A strict-correlation bound on the ground state of two electrons hopping on 9 sites of a square lattice

A finite lattice model has two spin-polarized electrons, at most one per site. The sites are A (1,0), B (2,0), C (3,0), D (0,1), E (1,1), F (2,1), G (3,1), H (2,2), J (3,2):

    A B C
  D E F G
      H J

The Coulomb pair energy 60/r is rounded to w = 60, 42, 30, 27, 21, 20, 19 at squared distances r² = 1, 2, 4, 5, 8, 9, 10. An attraction −w to C (−90 on the site itself) gives the rounded site energies v = A −30, B −60, C −90, D −19, E −27, F −42, G −60, H −27, J −30. With n_i counting the particles on site i, the Hamiltonian is Ĥ = T + Σ v_i n_i + W, where W is the total repulsion and T hops with amplitude −t = −10 along the bonds AB, AE, BC, BF, CG, DE, EF, FG, FH, GJ, HJ. E₀ is its lowest eigenvalue.

Bounds are rounded outwards (lower ones down, upper ones up). Gaps come from the printed numbers.

The pair energies are
   B  C  D  E  F  G  H  J
A 60 30 42 60 42 27 27 21
B    60 27 42 60 42 30 27
C       19 27 42 60 27 30
D          60 30 20 27 19
E             60 30 42 27
F                60 60 42
G                   42 60
H                      60

Upper bounds. Without hopping, a best configuration (list of occupied sites) is AC, with repulsion 30 and site energy −120, so E₀ ≤ −90. A trial vector from diagonalizing 36 states gives E₀ ≤ −118.31, with ⟨n⟩ = A 0.10, B 0.12, C 0.93, D 0.04, E 0.21, F 0.31, G 0.11, H 0.12, J 0.06. Gaps are relative to the 28.31 that hopping gains.

Lower bounds. For any potential u, Ĥ = (T + Σ (v_i + u_i) n_i) + (W − Σ u_i n_i). The first part describes free fermions, and is at least the sum of its lowest filled levels, which are rounded down here. The second is classical, and is at least its minimum over the 36 configurations.
1. Take u = 0. The filled levels sum to −96.48 − 66.60 = −163.08. The classical minimum is 19, at CD (tied with DJ). So E₀ ≥ −144.08 (gap 91%).
2. Take u = −v, which leaves bare hopping. The filled levels sum to −27.13 − 15.34 = −42.47. The classical minimum is 30 − 120 = −90, at AC (tied with BC, CD, CE, CF, CG, CH and CJ). So E₀ ≥ −132.47 (gap 50%).
3. Take the mean field of the trial occupations, Σ_{j≠i} w_ij ⟨n_j⟩, rounded and shifted: u = (29, 59, 0, 13, 26, 40, 57, 27, 25). The filled levels sum to −92.31 − 26.34 = −118.65. The classical minimum is 42 − 116 = −74, at BG. So E₀ ≥ −192.65 (gap 263%).
4. Maximize over u, which is Kohn–Sham theory with the strictly correlated functional, and round: u = (11, 35, 45, 0, 8, 23, 33, 8, 11). The filled levels sum to −55.60 − 40.36 = −95.96. The classical minimum is 30 − 56 = −26, at AC (tied with BG, CD, CE, CF, CH and CJ). So E₀ ≥ −121.96 (gap 13%).

Before u is rounded, mixtures of the free ground states and of the classical minima share one density, A 0.10, B 0.17, C 0.83, D 0.05, E 0.22, F 0.30, G 0.17, H 0.11, J 0.06 (uncertified; rounding makes them total 2.01). The determinant of the filled levels is itself a trial state, with energy at most −116.4. The gap of 3.65 has two sources: the trial vector lies 1.10 above step 4's sum of levels and 2.55 above its classical minimum. Eight of the vector's likeliest configurations are
configuration | repulsion W | Σu | W − Σu above its minimum | probability
CF | 42 | 68 | 0 | 0.287
CE | 27 | 53 | 0 | 0.189
CH | 27 | 53 | 0 | 0.106
AC | 30 | 56 | 0 | 0.093
BC | 60 | 80 | 6 | 0.092
CG | 60 | 78 | 8 | 0.072
CJ | 30 | 56 | 0 | 0.058
CD | 19 | 45 | 0 | 0.036

Changing the hopping, with u optimized anew and each gap relative to that hopping's gain:
t | E₀ ≥, with u = 0 | E₀ ≥, best u | E₀ ≤ | gap
1 | −131.2 | −92.632 | −92.545 | 3.4%
3 | −132.3 | −98.54 | −97.84 | 8.9%
10 | −144.1 | −121.96 | −118.31 | 13%
30 | −206.6 | −192.60 | −186.89 | 5.9%
100 | −490.5 | −479.57 | −473.35 | 1.6%